8 to 27 fermions held together by a power-law potential in one dimension

N identical fermions move in the one-dimensional continuum at zero total momentum, with H = Σpᵢ²/2m + Σv(rᵢⱼ) over all pairs and v(r) = r⁶. Units are ħ = m = 1. They have four spin states. Bound the bottom E of the spectrum when these hold 2 + 2 + 2 + 2, 4 + 4 + 4 + 3, 4 + 4 + 4 + 4 or 7 + 7 + 7 + 6 particles.

Bounds are rounded outwards (lower ones down, upper ones up), with each boson energy in the summary rounded up. Gaps come from the printed numbers.

Pairs. At zero total momentum H is the sum over pairs of ap² + v with a = 2/N (Hall–Post), so an even pair is above that operator's lowest even level, and an odd pair above its lowest odd one. Even pairs outnumber odd ones by at most Σ(column − row) over the Young diagram whose columns are the spin populations.
Stars. H is also half the sum, over each choice of a central particle, of the others moving independently around it in ap² + v with a = 1/(N − 1) (Lévy-Leblond). They must fill its levels by Pauli's rule. Let Fₙ be the sum of the lowest n, and F′ₙ the same for particles that must vanish at the centre, which see each odd level twice. A spin state with n particles then contributes [(N − n)Fₙ + nF′ₙ₋₁]/2.
Upper bounds come from determinants of oscillator orbitals, the lowest being exp(−r²/2s). With Q quanta, their internal kinetic energy is (Q + (1/2)(N − 1))/2s, and their potential energy is a sum of Talmi integrals Iₖ, the means of v in the densities r²ᵏ exp(−r²/2s). As v is convex in r², any tangent α + λr² lies below it, and that solvable problem bounds E from the same side (envelope theory).

N = 2 + 2 + 2 + 2. At a = 1/4 the even and odd levels are at least 0.404 and 1.533. The diagram gives 8, so at least 10 of the 28 pairs are odd, and E ≥ 18 × 0.404 + 10 × 1.533 ≥ 22.60. At a = 1/7 the lowest states are at or above 0.266, 1.008 and 2.108, so E ≥ 12 F₂ + 4 F′₁ = 12 × 1.274 + 4 × 1.008 ≥ 19.32. The determinant has Q = 4 and ⟨H⟩ = 3.75/s + (33/2)I₀ + 7I₁ + (9/2)I₂. At s = 0.151, I₀, I₁, … ≈ 0.051644, 0.36151, 1.0845, so ⟨H⟩ ≈ 24.834 + 8.263 and E ≤ 33.10. The tangent at r = 0.746 has α ≈ −0.3447 and λ ≈ 0.9291, so E ≥ 28α + 7.5√(16λ) ≥ 19.26.

N = 4 + 4 + 4 + 3. At a = 2/15 the even and odd levels are at least 0.2526 and 0.9573. The diagram gives 0, so on average at least 52.5 of the 105 pairs are odd, and E ≥ 52.5 × 0.2526 + 52.5 × 0.9573 ≥ 63.5. At a = 1/14 the lowest states are at or above 0.1581, 0.5994, 1.2535, 2.0635 and 3.0001, so E ≥ 16.5 F₄ + 6 F′₃ + 6 F₃ + 1.5 F′₂ = 16.5 × 4.0745 + 6 × 3.2623 + 6 × 2.0110 + 1.5 × 1.1988 ≥ 100.6. The determinant has Q = 21 and ⟨H⟩ ≈ 14/s + 55800 s³. At s = 0.0956, ⟨H⟩ ≈ 146.4 + 48.8 and E ≤ 195.2. The tangent at r = 0.807 has α ≈ −0.5524 and λ ≈ 1.272, so E ≥ 105α + 28√(30λ) ≥ 114.9.

N = 4 + 4 + 4 + 4. At a = 1/8 the even and odd levels are at least 0.2406 and 0.9120. The diagram gives 0, so at least 60 of the 120 pairs are odd, and E ≥ 60 × 0.2406 + 60 × 0.9120 ≥ 69.1. At a = 1/15 the lowest states are at or above 0.1501, 0.5692, 1.1903, 1.9594 and 2.8488, so E ≥ 24 F₄ + 8 F′₃ = 24 × 3.8690 + 8 × 3.0978 ≥ 117.6. The determinant has Q = 24 and ⟨H⟩ ≈ 15.75/s + 72960 s³. At s = 0.0921, ⟨H⟩ ≈ 171.01 + 57.00 and E ≤ 228.1. The tangent at r = 0.809 has α ≈ −0.5607 and λ ≈ 1.285, so E ≥ 120α + 31.5√(32λ) ≥ 134.7.

N = 7 + 7 + 7 + 6. At a = 2/27 the even and odd levels are at least 0.1625 and 0.6160. The diagram gives −39, so at least 195 of the 351 pairs are odd, and E ≥ 156 × 0.1625 + 195 × 0.6160 ≥ 145.4. At a = 1/26 the lowest states are at or above 0.0994, 0.3768, 0.7879, 1.2971, 1.8858, 2.5446, 3.2666 and 4.0467, so E ≥ 30 F₇ + 10.5 F′₆ + 10.5 F₆ + 3 F′₅ = 30 × 10.2582 + 10.5 × 8.4370 + 10.5 × 6.9916 + 3 × 5.8924 ≥ 487.4. The determinant has Q = 78 and ⟨H⟩ ≈ 45.5/s + (1.0039×10⁶) s³. At s = 0.0623, ⟨H⟩ ≈ 730.34 + 242.75 and E ≤ 973.1. The tangent at r = 0.861 has α ≈ −0.81480 and λ ≈ 1.6487, so E ≥ 351α + 91√(54λ) ≥ 572.6.

Summary. The first bound puts every pair in the even level. The gap is between the best lower bound and the upper one, relative to the trial state's kinetic energy.
N | no Pauli rule | parity | stars | envelope | upper bound | gap
2 + 2 + 2 + 2 | 11.31 | 22.60 | 19.32 | 19.26 | 33.10 | 42% (parity)
4 + 4 + 4 + 3 | 26.5 | 63.5 | 100.6 | 114.9 | 195.2 | 55% (envelope)
4 + 4 + 4 + 4 | 28.8 | 69.1 | 117.6 | 134.7 | 228.1 | 55% (envelope)
7 + 7 + 7 + 6 | 57.0 | 145.4 | 487.4 | 572.6 | 973.1 | 55% (envelope)
Subtracting the energy of a Gaussian state of as many bosons proves that antisymmetry costs at least 22.60 − 12.09 = 10.51 for N = 8, 114.9 − 28.3 = 86.6 for N = 15, 134.7 − 30.9 = 103.8 for N = 16 and 572.6 − 60.9 = 511.7 for N = 27.